Which operators carry a lower bound: one C–O π bond and four lone pairs of the molecule O=C1OCO1

The molecule C₂H₂O₃ (SMILES O=C1OCO1, with its heavy atoms numbered from the left). Its heavy atoms lie in the yz plane. Bond lengths in Å: O1–C2 1.17. We keep 10 electrons in 6 atom-centred combinations of RHF/6-31G orbitals, and freeze the other 28. They are 1 = sp(O1), 2 = px(O3), 3 = px(O5), 4 = px(O1), 5 = px(C2), 6 = py(O1).

Let a_p and b_p remove an up and a down electron from orbital p, and E_pq = a_p†a_q + b_p†b_q. Then H = Σ h_pq E_pq + ½ Σ (pq|rs) (E_pq E_rs − δ_qr E_ps) is defined by these rounded integrals, with h_pq = h_qp and (pq|rs) = (qp|rs) = (rs|pq). Any others are set to zero. That can drop small repulsion integrals, apart from their mean field, which we add to h. With that and the rounding, this H is only a model of the active space. Energies are in millihartree.
h11 = −5012, h22 = −3206, h33 = −3206, h44 = −4780, h55 = −3664, h66 = −4690, h23 = 1, h24 = −22, h25 = −95, h34 = −22, h35 = −95, h45 = −111
(11|11) = 882, (11|22) = 200, (11|33) = 200, (11|44) = 755, (11|55) = 334, (11|66) = 694, (22|22) = 795, (22|33) = 247, (22|44) = 218, (22|55) = 342, (22|66) = 232, (33|33) = 795, (33|44) = 218, (33|55) = 342, (33|66) = 232, (44|44) = 825, (44|55) = 381, (44|66) = 691, (55|55) = 674, (55|66) = 387, (66|66) = 717
(14|14) = 117, (15|15) = 4, (16|16) = 98, (25|25) = 3, (35|35) = 3, (45|45) = 5, (46|46) = 37, (56|56) = 3
(11|24) = 8, (11|25) = −5, (11|34) = 8, (11|35) = −5, (11|45) = −20, (22|16) = −6, (22|24) = 9, (22|25) = −9, (22|45) = −6, (33|16) = 6, (33|34) = 9, (33|35) = −9, (33|45) = −6, (44|24) = 8, (44|25) = −6, (44|34) = 8, (44|35) = −6, (44|45) = −13, (55|25) = −6, (55|35) = −6, (55|45) = −5, (66|24) = 7, (66|25) = −5, (66|34) = 7, (66|35) = −5, (66|45) = −9
(12|14) = 2, (13|14) = 2, (14|15) = −11

E₀ is the lowest energy of this finite-basis H for 10 electrons with total spin 0. ⟨H⟩ is linear in the moments γ_pq = ⟨E_pq⟩ and Γ(pq|rs) = ⟨E_pq E_rs⟩ − δ_qr γ_ps, the spin-free one- and two-electron reduced density matrices (RDMs). As H is real, we can take the state to be real, with γ_pq = γ_qp and Γ(pq|rs) = Γ(rs|pq) = Γ(qp|sr). Minimizing ⟨H⟩ over all values of the moments that meet a chosen set of necessary conditions is a semidefinite program, and gives a lower bound (the variational 2-RDM method, or bootstrap).

Our operators are the excitations E_pq, the triplet excitations M_pq = √6 b_p†a_q, the singlet pairs S_pq = b_q a_p + b_p a_q, the triplet pairs T_pq = √6 a_q a_p, the hole pairs S† and T†, and c_p = √2 a_p and c†. The square roots only clear fractions. Averaging a state over all directions of its spin leaves γ and Γ unchanged, so we always do so, for trial states too. Then γ and Γ determine the averages of our operators' products. Normal ordering gives
⟨M_pq†M_rs⟩ = 3δ_pr γ_qs − Γ(qp|rs) − 2Γ(qs|rp)
⟨S_pq†S_rs⟩ = Γ(pr|qs) + Γ(ps|qr)
For holes, add 2δ_pq w_rs + 2δ_rs w_pq − δ_ps w_rq − δ_rq w_ps to each Γ(pq|rs), where w = δ − γ.

The N-representability conditions that we impose are:
- Sum rules, two for the number of electrons and one for the total spin: Σ γ_pp = 10, Σ_r Γ(pq|rr) = 9γ_pq and Σ_r Γ(pr|rq) = −3γ_pq.
- Box bounds: 0 ≤ γ_pp ≤ 2, 0 ≤ Γ(pp|qq) ≤ 4, and any other γ is within ±1 and Γ within ±2.
- ⟨A†A⟩ ≥ 0 for each single operator A above.
- The square O†O has ⟨O†O⟩ ≥ 0 for every real combination O of the operators in a chosen basis, so that their moment matrix ⟨A†B⟩ is positive semidefinite. It has a block for each type of operator, and the constant 1 counts as type E. Complete blocks give the P (S, T), Q (S†, T†) and G (E, M) conditions. With only two holes, Q alone would already be exact.

This H is small enough to diagonalize, so we do that first. To make a trial state, we take the main kets of the exact lowest state, and optimize and round their amplitudes. This trial state, which we don't normalize, gives an upper bound. In its kets, pq creates the singlet pair a_p†b_q† + a_q†b_p†, and pp creates a_p†b_p†.
ψ = 200|11 22 33 44 66⟩ + 179|11 22 33 45 66⟩ + 71|11 22 33 55 66⟩ + 66|11 22 35 44 66⟩ + 66|11 25 33 44 66⟩ − 54|11 22 34 55 66⟩ − 54|11 24 33 55 66⟩ − 19|11 23 44 55 66⟩ + 11|11 22 44 55 66⟩ + 11|11 33 44 55 66⟩ − 7|22 33 44 55 66⟩
Its energy is U ≈ −24057.094, and its correlation energy, counted from the determinant of its most occupied natural orbitals, is 26. The orbitals hold 2.00, 1.89, 1.89, 1.38, 0.84 and 2.00 electrons. By the gap we mean U minus the lower bound, and by a gain or loss a rise or fall of the lower bound. We also use E₀ to judge our progress and decide when to stop.

We start with all 157 operators in the basis. The bound is then −24057.148, and the gap is 0.054. Adding the T1 and T2 conditions as well, ⟨O†O + OO†⟩ ≥ 0 for every cubic O, would leave 0.054. The question is which of our operators the bound needs, if we let the gap grow to a limit of about 9.2. Choices are made before rounding, and ties or very near ties are broken arbitrarily. Gains, losses and computed bounds follow from the rounded gaps, so a very small gain or loss shows as zero. Moments, matrix entries, weights and other diagnostics are each rounded from unrounded values, so they can disagree in the last digits, or show as zero when small. Numbers are computed in floating point unless they are called proved. Proved bounds are rounded outwards, and the windows between them come from the printed numbers, as do percentages. By the minimizer we mean the optimal moments, taken near their analytic centre if they aren't unique.

Leaving aside the smallest blocks:
block | operators | gap without it | gap with no other block
E | 37 | 0.054 | 36.7
M | 36 | 0.054 | 7.57
S | 21 | 0.054 | 831
S† | 21 | 3.83 | 185.0
T | 15 | 0.054 | 1258
T† | 15 | 0.054 | 1413

The dual solution is a certificate: it writes ⟨H⟩ as the bound plus nonnegative terms, such as weighted squares. A term's slack is its value in ψ, so the slacks add up to the gap and show where the bound, or ψ, falls short. In a tight certificate, an operator's square can therefore have a large weight only if the operator nearly annihilates ψ. A certificate's split into squares isn't unique, so squares that we quote in different places can come from different splits.

These are some of the certificate's main squares:
weight | operator | slack
27 | M45 + 0.32 M55 − 0.27 M42 − 0.27 M43 + … | 0.0003
27 | M44 + 0.57 M55 + 0.49 M66 + 0.45 M22 + … | 0.0001
20 | M22 + 0.33 M66 + 0.24 M33 + 0.23 M55 + … | 0.0001
20 | M24 + 0.28 M54 − 0.13 M25 + 0.11 M42 + … | 0.0001
20 | M34 + 0.27 M54 − 0.13 M35 + 0.11 M43 + … | 0.0001
The operator M45 + 0.7 M55 puts an electron into the bonding combination of px(O1) and px(C2), φ4 + 0.7φ5 (where φ_p is orbital p), which already holds 1.96 electrons. So its square averages to only 0.13 in ψ, against 0.47 for M45 alone.
To see why M44 and M55 go together, note that M44|11 22 33 45 66⟩ = −M55|11 22 33 45 66⟩. So this ket of ψ is annihilated by M44 + M55. Its square averages to 0.63 in ψ, against 1.6 for M44 alone.
The operator M54 + 3.2 M24 puts an electron into the combination of orbitals φ5 + 3.2φ2, which already holds 2.00 electrons. So its square averages to only 0.047 in ψ, against 2.1 for M54 alone.

We first remove the whole of blocks E, S, T, T†, c and c†, which leaves a gap of 0.054. We then try removing each operator in turn, and drop M11, M16, M23, M24, M43, M45, M46, M56, M61, M64, M65, M66, S12† and S23†, which add little. That leaves a gap of 0.071. From here we remove one operator at a time. Removing an operator is like adding an infinite ε to its diagonal entry in the moment matrix. As ε grows, the bound falls at the rate Z, the operator's diagonal entry in the certificate's Gram matrix. But Z shrinks as other operators take over, at first over the range r = −Z/(dZ/dε). So Zr is a rough guide to the loss. It is usually too low, and far too low if the others can't take over fully. One extra solve gives Z and r for every operator, from the interior-point solver's Hessian on the central path at a barrier weight of gap/200. The first time, we try every removal by solving again. After that we try the four with the least Zr, five at random, and those that lost least when last tried. We take the one that loses least, and the tables show it with a random sample of the others that we tried.

Next we remove M41, which leaves a gap of 0.087.

With 42 operators left, the gap is 0.087. We try 11 removals, and show 6.
operator | Z | r | Zr | loss
M15 | 1.3 | 0.0010 | 0.001 | 0.036
M21 | 6.6 | 0.0020 | 0.013 | 0.037
M26 | 1.2 | 0.012 | 0.014 | 0.160
S13† | 98 | 0.000013 | 0.001 | 30.8
S16† | 359 | 0.000006 | 0.002 | 12.00
S26† | 27 | 0.000030 | 0.001 | 5.26
We remove M15, which moves an electron from px(C2) to sp(O1) and flips its spin. That makes M54 matter more: its loss rises from 4.16 to 6.40.
The new minimizer has Γ(11|35) = 0.47 (0.71 in ψ; coefficient −10 in ⟨H⟩, counting every term with this moment), γ33 = 1.89, γ35 = 0.357, γ55 = 0.84, Γ(11|33) = 3.78, Γ(11|55) = 1.68, Γ(13|31) = −1.89, Γ(13|51) = −0.11 and Γ(15|51) = −0.84. For O = M13 − M15,
⟨O†O⟩ = [3γ33 − 2Γ(11|33) − Γ(13|31)] + [3γ55 − 2Γ(11|55) − Γ(15|51)] − 2[3γ35 − 2Γ(11|35) − Γ(13|51)] = 0.00 + 0.00 − 0.48 = −0.48, against 0.004 in ψ.

Next we remove M51, which leaves a gap of 0.124.

With 40 operators left, the gap is 0.124. We try 11 removals, and show 6.
operator | Z | r | Zr | loss
M21 | 1.6 | 0.019 | 0.030 | 0.452
M33 | 92 | 0.0015 | 0.14 | 19.10
M53 | 6.6 | 0.0036 | 0.024 | 0.305
S15† | 103 | 0.000020 | 0.002 | 12.39
S26† | 28 | 0.000041 | 0.001 | 5.26
S35† | 174 | 0.00055 | 0.10 | 0.238
We remove S35†, which puts a singlet pair into px(O5) and px(C2). That makes M33 matter more: its loss rises from 19.10 to 28.01.
The new minimizer has Γ(34|54) = 0 (−0.07 in ψ; coefficient 0 in ⟨H⟩). For A = S35†, B = S44† and C = S55†,
⟨A†A⟩ = 2 − γ33 − γ55 + Γ(33|55) + Γ(35|53) = 0.13
⟨A†B⟩ = 2Γ(34|54) = 0, ⟨B†B⟩ = 4 − 4γ44 + 2Γ(44|44) = 0.15
⟨A†C⟩ = −2γ35 + 2Γ(35|55) = −0.39, ⟨B†C⟩ = 2Γ(45|45) = 0.41, ⟨C†C⟩ = 4 − 4γ55 + 2Γ(55|55) = 1.14
So O = A − B + 0.6C has ⟨O†O⟩ = −0.27, against 0.008 in ψ.

With 39 operators left, the gap is 0.362. We try 17 removals, and show 8.
operator | Z | r | Zr | loss
M14 | 1.6 | 0.0025 | 0.004 | 6.03
M26 | 2.2 | 0.035 | 0.077 | 0.896
M36 | 2.2 | 0.036 | 0.079 | 0.920
M53 | 12 | 0.50 | 6.0 | 2.537
M54 | 31 | 0.14 | 4.3 | 79.4
S14† | 347 | 0.000017 | 0.006 | 13.10
S34† | 31 | 0.012 | 0.37 | 0.856
S44† | 245 | 18 | 4410 | 399
We remove S34†, which puts a singlet pair into px(O5) and px(O1). That makes M44 matter more: its loss rises from 24.78 to 45.1.
The new minimizer has Γ(23|54) = −0.14 (−0.05 in ψ; coefficient 0 in ⟨H⟩). For A = S34† and B = S25†,
⟨A†A⟩ = 2 − γ33 − γ44 + Γ(33|44) + Γ(34|43) = 0.07
⟨A†B⟩ = Γ(23|54) + Γ(24|53) = −0.19, ⟨B†B⟩ = 2 − γ22 − γ55 + Γ(22|55) + Γ(25|52) = 0.12
So O = A + 0.9B has ⟨O†O⟩ = −0.17, against 0.001 in ψ.

With 38 operators left, the gap is 1.218. We try 13 removals, and show 8.
operator | Z | r | Zr | loss
M25 | 48 | 0.094 | 4.5 | 4.63
M26 | 2.0 | 0.23 | 0.46 | 1.164
M31 | 2.1 | 0.24 | 0.50 | 9.11
S13† | 102 | 0.00022 | 0.022 | 54.6
S14† | 319 | 0.000069 | 0.022 | 31.7
S16† | 281 | 0.000051 | 0.014 | 11.83
S33† | 197 | 0.017 | 3.3 | 0.698
S66† | 172 | 0.0042 | 0.72 | 287.8
We remove S33†, which puts a singlet pair into px(O5).
The new minimizer has Γ(34|35) = 0.01 (−0.03 in ψ; coefficient 0 in ⟨H⟩) and Γ(35|35) = 0.049 (0.032 in ψ; coefficient 3 in ⟨H⟩). For A = S33†, B = S45† and C = S55†,
⟨A†A⟩ = 4 − 4γ33 + 2Γ(33|33) = 0
⟨A†B⟩ = 2Γ(34|35) = 0.01, ⟨B†B⟩ = 2 − γ44 − γ55 + Γ(44|55) + Γ(45|54) = 0.91
⟨A†C⟩ = 2Γ(35|35) = 0.10, ⟨B†C⟩ = −2γ45 + 2Γ(45|55) = −1.01, ⟨C†C⟩ = 4 − 4γ55 + 2Γ(55|55) = 1.13
So O = A − 0.7B − 0.7C has ⟨O†O⟩ = −0.14, against less than 0.001 in ψ.

With 37 operators left, the gap is 1.916. We try 11 removals, and show 6.
operator | Z | r | Zr | loss
M14 | 6.0 | 0.0055 | 0.033 | 13.65
M21 | 2.2 | 0.17 | 0.37 | 1.18
M26 | 1.9 | 0.18 | 0.34 | 1.13
M35 | 65 | 0.49 | 32 | 149.3
M52 | 6.0 | 0.41 | 2.5 | 23.95
S46† | 341 | 0.013 | 4.4 | 39.1
We remove M26, which moves an electron from py(O1) to px(O3) and flips its spin.
The new minimizer has γ16 = 0.09 (0.00 in ψ; coefficient 0 in ⟨H⟩) and Γ(12|26) = −0.18 (0.00 in ψ; coefficient 0 in ⟨H⟩). For A = M21, B = M26, C = M31 and D = M36,
⟨A†A⟩ = 3γ11 − 2Γ(11|22) − Γ(12|21) = 0.33
⟨A†B⟩ = 3γ16 − Γ(12|26) − 2Γ(16|22) = 0.25, ⟨B†B⟩ = 3γ66 − 2Γ(22|66) − Γ(26|62) = 0.33
⟨A†C⟩ = −2Γ(11|23) − Γ(12|31) = 0.25, ⟨B†C⟩ = −Γ(13|26) − 2Γ(16|23) = 0.00, ⟨C†C⟩ = 3γ11 − 2Γ(11|33) − Γ(13|31) = 0.37
⟨A†D⟩ = −Γ(12|36) − 2Γ(16|32) = 0.00, ⟨B†D⟩ = −2Γ(23|66) − Γ(26|63) = 0.24, ⟨C†D⟩ = 3γ16 − Γ(13|36) − 2Γ(16|33) = 0.25, ⟨D†D⟩ = 3γ66 − 2Γ(33|66) − Γ(36|63) = 0.36
So O = A − B − 0.9C + 0.9D has ⟨O†O⟩ = −0.54, against 0.017 in ψ.

With 36 operators left, the gap is 3.05. We try 15 removals, and show 7.
operator | Z | r | Zr | loss
M12 | 20 | 0.014 | 0.28 | 25.67
M21 | 3.3 | 0.66 | 2.2 | 1.82
M36 | 2.9 | 1.3 | 3.8 | 12.57
M42 | 1.8 | 0.56 | 1.0 | 29.0
M62 | 2.7 | 0.065 | 0.18 | 22.75
M63 | 2.4 | 0.026 | 0.062 | 12.95
S26† | 72 | 0.00042 | 0.030 | 5.07
We remove M21, which moves an electron from sp(O1) to px(O3) and flips its spin.
The new minimizer has γ16 = 0.13 (0.00 in ψ; coefficient 0 in ⟨H⟩) and Γ(16|33) = −0.13 (0.00 in ψ; coefficient 12 in ⟨H⟩). For A = M31, B = M21 and C = M36,
⟨A†A⟩ = 3γ11 − 2Γ(11|33) − Γ(13|31) = 0.39
⟨A†B⟩ = −2Γ(11|23) − Γ(12|31) = 0.37, ⟨B†B⟩ = 3γ11 − 2Γ(11|22) − Γ(12|21) = 0.33
⟨A†C⟩ = 3γ16 − Γ(13|36) − 2Γ(16|33) = 0.38, ⟨B†C⟩ = −Γ(12|36) − 2Γ(16|32) = 0.00, ⟨C†C⟩ = 3γ66 − 2Γ(33|66) − Γ(36|63) = 0.37
So O = A − 0.8B − 0.7C has ⟨O†O⟩ = −0.34, against 0.18 in ψ.

With 35 operators left, the gap is 4.87. We try 10 removals, and show 7.
operator | Z | r | Zr | loss
M25 | 76 | 0.0037 | 0.28 | 3.99
M31 | 4.0 | 0.78 | 3.1 | 18.82
M36 | 4.1 | 0.74 | 3.0 | 10.87
M54 | 29 | 0.43 | 12 | 114.8
S16† | 281 | 0.00018 | 0.051 | 10.48
S25† | 184 | 0.0039 | 0.72 | 8.89
S46† | 331 | 0.0093 | 3.1 | 37.6
We remove M25, which moves an electron from px(C2) to px(O3) and flips its spin. That makes M52 matter more: its loss rises from 23.70 to 243.7.
The new minimizer has Γ(23|55) = −2 (−0.16 in ψ; coefficient 0 in ⟨H⟩), γ55 = 0.85, Γ(22|55) = 1.56, Γ(25|52) = −0.68, Γ(25|53) = 1.07, Γ(33|55) = 1.52 and Γ(35|53) = −0.63. For O = M25 − M35,
⟨O†O⟩ = [3γ55 − 2Γ(22|55) − Γ(25|52)] + [3γ55 − 2Γ(33|55) − Γ(35|53)] + 2[2Γ(23|55) + Γ(25|53)] = 0.11 + 0.14 − 5.86 = −5.61, against 0.01 in ψ.

Every removal that we try now would take the gap past our limit, so we stop. A check of all the removals shows that the cheapest, of S26†, would raise it to 13.49. We end with these 34 operators, for which the bound is −24065.95 and the gap is 8.86:
Block M: M12, M13, M14, M22, M31, M32, M33, M34, M35, M36, M42, M44, M52, M53, M54, M55, M62, M63
Block S†: all but S12†, S23†, S33†, S34† and S35†

Losses don't add. Two operators that can stand in for each other lose more together than the sum, and two that need each other lose less. We try a random 40 of the 394 pairs that share an orbital or a block. These are the three that lose most relative to the sum, the two that lose least, and three more at random:
A | B | without A | without B | without both
M33 | M44 | 116.6 | 61.8 | 256.6
M35 | M53 | 148.6 | 44.0 | 274.4
M42 | S22† | 36.7 | 241.0 | 264.2
M44 | M53 | 61.8 | 44.0 | 134.7
M52 | S22† | 243.7 | 241.0 | 266.8
M62 | S46† | 20.86 | 37.4 | 49.4
S15† | S46† | 39.7 | 37.4 | 107.9
S22† | S25† | 241.0 | 215.4 | 242.0

The sum-of-squares certificate for the conditions that we chose, rounded to rational numbers and verified in exact arithmetic, proves E₀ ≥ −24065.96. These are some of its main squares:
weight | operator | slack
239 | S44† + 0.39 S45† − 0.03 S24† + … | 0.01
167 | M22 + 0.27 M52 + 0.14 M35 + 0.13 M55 + … | 0.4
79 | M34 − 0.29 M35 − 0.24 M33 − 0.23 M44 + … | 0.7
63 | M35 + 0.51 M55 + 0.31 M44 + 0.26 M33 + … | 0.2
32 | M44 − 0.83 M33 + 0.6 M54 − 0.36 M53 + … | 0.2
10 | M55 − 0.94 M54 − 0.52 M52 + 0.25 M33 + … | 0.2
Note that S44†|11 22 33 55 66⟩ = −S45†|11 22 33 45 66⟩. These kets have amplitudes 71 and 179 in ψ, so they cancel in S44† + 0.4 S45†. Its square averages to less than 0.0001 in ψ, against 0.14 for S44† alone.

With the trial state, we have proved −24065.96 ≤ E₀ ≤ −24057.09, a window of 8.87, or 34% of ψ's correlation energy. Our earlier diagonalization gave E₀ ≈ −24057.15, so the lower bound is off by 8.81 and the upper by 0.06.